The order of the low levels of LiHe₃⁷⁺ (line with spacings R, 2R and R, R = 1 bohr)

Two electrons move in the continuum around fixed nuclei: He(1), Li, He(2) and He(3) lie on a line in that order, with spacings R, 2R and R, where R = 1. In atomic units Ĥ = h₁ + h₂ + 1/r₁₂, with h = −∇²/2 − 2/r_He(1) − 3/r_Li − 2/r_He(2) − 2/r_He(3). Energies omit the nuclear repulsion, 4/1 + 6/1 + 6/2 + 4/3 + 6/3 + 4/4 ≈ 17.333. The point group is C∞v, of whose rotations about the z axis only multiples of 45° are used to sort the states. Levels are numbered 1¹Σ⁺, 2¹Σ⁺, … in each sector. How much of their order can be proved?

Bounds are rounded outwards (lower ones down, upper ones up). Gaps come from the printed numbers.

The states of h below −2.59 are counted by the eigenvalues above 1 of its Birman–Schwinger kernel. Expanding that in 1540 Sturmians, with a bound on the rest, shows that eigenvalue number 16 is at most 0.992, so there are only 15: 7×σ + 3×π + δ. Gaussian orbitals |i⟩ approximate those, and 2×π + 3×σ more allow for correlation. Bounds on their residuals prove h ≥ Σ eᵢ|i⟩⟨i| − 2.59(1 − P), where P projects on all 22. These are the main ones used below, with their radius about the centre of charge, their mean inverse distance from each kind of centre (which shows where they sit) and their e:

orbital | √⟨r²⟩ | ⟨1/r_He(1)⟩ | ⟨1/r_Li⟩ | ⟨1/r_He(2)⟩ | ⟨1/r_He(3)⟩ | e
1σ | 1.15 | 1.15 | 2.92 | 0.48 | 0.32 | −8.254
2σ | 1.58 | 0.32 | 0.46 | 1.94 | 1.40 | −6.299
3σ | 1.83 | 2.03 | 1.21 | 0.42 | 0.34 | −5.429
4σ | 1.85 | 0.44 | 0.61 | 1.12 | 1.49 | −4.612
1π | 1.6 | 0.72 | 0.95 | 0.50 | 0.35 | −4.058

Without repulsion a configuration has its bare energy, the sum of its e. A state with an electron outside P is only known to lie above −8.254 − 2.59 = −10.844, a ceiling on every bound from these orbitals. Bazley's projection restores part of the repulsion: by Cauchy–Schwarz, 1/r₁₂ is at least the operator that is (Q r₁₂ Q)⁻¹ on a set Q of configurations and 0 elsewhere, so that replacement lowers every level. Here Q holds all 484 products, and the true Ĥ in the same space gives upper bounds (26 s). Each gap is relative to the level's distance below the one-electron ion at −8.243.

level | leading configuration (uncertified) | its bare energy | lower | upper | gap
1¹Σ⁺ | (1σ)² 96% | −8.254 − 8.254 = −16.508 | −14.981 | −14.795 | 2.8%
1³Σ⁺ | 1σ 2σ over 99% | −8.254 − 6.299 = −14.553 | −14.126 | −14.105 | 0.36%
2¹Σ⁺ | 1σ 2σ 98% | −8.254 − 6.299 = −14.553 | −14.118 | −14.094 | 0.41%
2³Σ⁺ | 1σ 3σ 95% | −8.254 − 5.429 = −13.683 | −12.863 | −12.785 | 1.7%
3¹Σ⁺ | 1σ 3σ 59% | −8.254 − 5.429 = −13.683 | −12.660 | −12.532 | 3.0%
3³Σ⁺ | 1σ 4σ 94% | −8.254 − 4.612 = −12.866 | −12.396 | −12.351 | 1.1%
4¹Σ⁺ | 1σ 4σ 57% | −8.254 − 4.612 = −12.866 | −12.322 | −12.181 | 3.6%
1³Π | 1σ 1π 87% | −8.254 − 4.058 = −12.312 | −11.587 | −11.550 | 1.1%
5¹Σ⁺ | (2σ)² 58% | −6.299 − 6.299 = −12.598 | −11.551 | −11.458 | 2.9%
1¹Π | 1σ 1π 73% | −8.254 − 4.058 = −12.312 | −11.531 | −11.480 | 1.6%
4³Σ⁺ | 2σ 3σ 99% | −6.299 − 5.429 = −11.728 | −11.373 | −11.344 | 0.94%

The same calculation puts every other level at −11.299 or above, so exactly 5·1 + 1·2 + 4·3 + 1·6 = 25 states lie lower, counting each level's spin and spatial degeneracy. The proved order is 1¹Σ⁺ < {1³Σ⁺, 2¹Σ⁺} < 2³Σ⁺ < 3¹Σ⁺ < 3³Σ⁺ < 4¹Σ⁺ < {1³Π, 5¹Σ⁺, 1¹Π} < 4³Σ⁺, with chains of overlapping enclosures in braces. Within braces, 1³Π lies below 1¹Π.

Separate Temple–Lehmann bounds with correlated Gaussians narrow 1¹Σ⁺ to [−14.811028, −14.810804], 1³Σ⁺ to [−14.106328, −14.105998], 2¹Σ⁺ to [−14.0970, −14.0957] and 1³Π to [−11.56299, −11.55677]. That sharpens the order to 1¹Σ⁺ < 1³Σ⁺ < 2¹Σ⁺ < 2³Σ⁺ < 3¹Σ⁺ < 3³Σ⁺ < 4¹Σ⁺ < 1³Π < {5¹Σ⁺, 1¹Π} < 4³Σ⁺.

Where one configuration makes up at least half of both a triplet and a singlet of the same symmetry, the best of these enclosures test Hund's rule. The means are those of the pure configuration in each spin:

configuration | levels | ⟨r₁₂⟩ | ⟨1/r₁₂⟩ | singlet − triplet | lower level
1σ 2σ | 1³Σ⁺, 2¹Σ⁺ | 2.47, 2.46 | 0.439, 0.449 | [0.008998, 0.010628] | triplet
1σ 3σ | 2³Σ⁺, 3¹Σ⁺ | 1.31, 1.08 | 0.897, 1.29 | [0.125, 0.331] | triplet
1σ 4σ | 3³Σ⁺, 4¹Σ⁺ | 2.48, 2.46 | 0.494, 0.568 | [0.029, 0.215] | triplet
1σ 1π | 1³Π, 1¹Π | 1.46, 1.34 | 0.818, 0.984 | [0.02577, 0.08299] | triplet